Ground-state bootstrap of a chain of quartic oscillators

On the whole of ℝ⁴, with ħ = 1, H = ½(p_x² + p_y² + p_z² + p_w²) + V and
  V = (x⁴ + y⁴ + z⁴ + w⁴) + 3(x²y² + y²z² + z²w²).
Bound the ground energy E₀ on both sides.

Bounds, including derived ones, are rounded outwards (lower ones down, upper ones up). Widths and growth factors come from the printed numbers, and keep two significant digits.

Expanded, V = x⁴ + 3x²y² + y⁴ + 3y²z² + z⁴ + 3z²w² + w⁴. The ground state is invariant under w → −w, z → −z, y → −y, x → −x and (x, y, z, w) → (w, z, y, x). The partial derivatives of V are
  V_x = 4x³ + 6xy²
  V_y = 6x²y + 4y³ + 6yz²
  V_z = 6y²z + 4z³ + 6zw²
  V_w = 6z²w + 4w³
Stationarity, ⟨[H, O]⟩ = 0, gives
  O = xp_x: ⟨p_x²⟩ = 4⟨x⁴⟩ + 6⟨x²y²⟩
  O = yp_y: ⟨p_y²⟩ = 6⟨x²y²⟩ + 4⟨y⁴⟩ + 6⟨y²z²⟩
So E₀ = ⟨ε⟩, with ε = 3x⁴ + 9x²y² + 3y⁴ + 9y²z² + 3z⁴ + 9z²w² + 3w⁴.

Every state has ⟨O†O⟩ ≥ 0, and the ground state also has ⟨O†[H, O]⟩ ≥ 0, as O cannot lower its energy. For O = ∂_x + W, with a polynomial W, these are ⟨P⟩ ≥ 0 and ⟨N⟩ ≥ 0, where
  P = xV_x + W² − W_x, N = ½V_xx − 2WV_x + 0.5|∇W|², and likewise in the other variables.

From below:
  O = ∂_x + 1.6x: P₁ = 4x⁴ + 6x²y² + 2.56x² − 1.6
  O = ∂_y + 1.6y: P₂ = 6x²y² + 4y⁴ + 6y²z² + 2.56y² − 1.6
  O = ∂_z + 1.6z: P₃ = 6y²z² + 4z⁴ + 6z²w² + 2.56z² − 1.6
  O = ∂_w + 1.6w: P₄ = 6z²w² + 4w⁴ + 2.56w² − 1.6
  ε − 0.5P₁ − 0.5P₂ − 0.5P₃ − 0.5P₄ = x⁴ + 3x²y² + y⁴ + 3y²z² + z⁴ + 3z²w² + w⁴ − 1.28x² − 1.28y² − 1.28z² − 1.28w² + 3.2
This equals 2.35 + 1.03x²y² + 2.97y²z² + 1.03z²w² + vᵀGv, where the positive pivots of G's Gaussian elimination show that it is a sum of squares:
  v = (w², z², y², x², 1), G = [1, 0.985, 0, 0, −0.64; 0.985, 1, 0.015, 0, −0.64; 0, 0.015, 1, 0.985, −0.64; 0, 0, 0.985, 1, −0.64; −0.64, −0.64, −0.64, −0.64, 0.85], pivots ≈ 1.0, 0.030, 0.99, 0.022, 0.027
Hence E₀ ≥ 2.35.

From above:
  O = ∂_x + 2.8x: N₅ = −22.4x⁴ − 33.6x²y² + 6x² + 3y² + 3.92
  O = ∂_y + 3.3y: N₆ = −39.6x²y² − 26.4y⁴ − 39.6y²z² + 3x² + 6y² + 3z² + 5.445
  O = ∂_z + 3.3z: N₇ = −39.6y²z² − 26.4z⁴ − 39.6z²w² + 3y² + 6z² + 3w² + 5.445
  O = ∂_w + 2.8w: N₈ = −33.6z²w² − 22.4w⁴ + 3z² + 6w² + 3.92
  −ε − 0.18N₅ − 0.15N₆ − 0.15N₇ − 0.18N₈ = 1.032x⁴ + 2.988x²y² + 0.96y⁴ + 2.88y²z² + 0.96z⁴ + 2.988z²w² + 1.032w⁴ − 1.53x² − 1.89y² − 1.89z² − 1.53w² − 3.0447
This equals −4.6 + 1.5x²y² + 2.1y²z² + 1.5z²w² + vᵀGv:
  v = (w², z², y², x², 1), G = [1.032, 0.744, 0, 0, −0.765; 0.744, 0.96, 0.39, 0, −0.945; 0, 0.39, 0.96, 0.744, −0.945; 0, 0, 0.744, 1.032, −0.765; −0.765, −0.945, −0.945, −0.765, 1.5553], pivots ≈ 1.0, 0.42, 0.60, 0.11, 0.041
Hence E₀ ≤ 4.6.

Give weight 1 to x, y, z and w and weight 2 to each momentum. Both conditions, for all O up to a total weight, and stationarity, for products of two such O, form a semidefinite program in the moments. Its least and greatest ⟨H⟩ bound E₀, and its duals are checked exactly. The width between the bounds is relative to the zero-point energy, E₀ − min V ≈ 3.23.

constraints | free moments | lower | upper | width | seconds
⟨V⟩ with position moments only | 8 | 0 | none | — | 0.04
weight 2, without ⟨O†[H, O]⟩ ≥ 0 | 8 | 2.38 | none | — | 0.07
weight 2 (19 operators) | 8 | 2.38 | 4.53 | 0.67 | 0.1
weight 3 (55 operators) | 22 | 3.2217 | 3.308 | 0.027 | 0.3
weight 4 (140 operators) | 51 | 3.228209 | 3.2294 | 3.7×10⁻⁴ | 1
weight 5 (316 operators) | 109 | 3.22825689 | 3.2282594 | 7.8×10⁻⁷ | 7
weight 6 (660 operators) | 216 | 3.22825734 | 3.22825736 | 6.2×10⁻⁹ | 72

Trial states give E₀ ≤ 3.251 (Hartree product) and E₀ ≤ 3.22825737 (15 oscillator states a variable). The bootstrap's upper bound passes the first at weight 4.

With constraints left out at weight 4, each bound's distance from the opposite end of the best interval, [3.22825734, 3.22825736], grows by the factor in brackets:

restriction | lower | upper
momenta appear in no product | 3.210 (×380) | 4.25 (×890)
no O above weight 2 mixes variables | 3.198 (×630) | 3.37 (×120)
no O above weight 2 mixes three variables | 3.228202 (×1.1) | 3.2302 (×1.7)
⟨O†[H, O]⟩ ≥ 0 only to weight 3, stationarity kept | 3.2217 (×140) | 3.308 (×70)
no O of weight 4 acts on y or z | 3.2241 (×86) | 3.289 (×53)

The same constraints bound other means. The further columns are uncertified.

mean of | certified at weight 4 | a loose optimum at weight 2, without ⟨O†[H, O]⟩ ≥ 0 | Hartree product state
x² | [0.25144, 0.25202] | 0.3150 | 0.25
y² | [0.22233, 0.22277] | 0.31 | 0.22
x²y² | [0.05066, 0.05101] | 0 within 10⁻⁴ | 0.054
y²w² | [0.05620, 0.05666] | 0.20 | 0.054
x⁴ | [0.17617, 0.17668] | 0.1984 | 0.17
p_x² | [1.01027, 1.01100] | 0.79 | 1.02

The loose optimum has ⟨x⁴⟩/⟨x²⟩² = 2.00, while the true ratio is in [2.773, 2.795]. O = x − 0.07x³ − 0.09xy² + 0.01xz² has zero mean, ⟨O[H, O]⟩ ≤ 0.4356 and ⟨O²⟩ ≥ 0.2202, so E₁ − E₀ ≤ 1.979 (diagonalization gives 1.972). The variance of x is at least 0.251, so the dipole sum rule makes its polarizability at least 4 × 0.251² ≥ 0.252.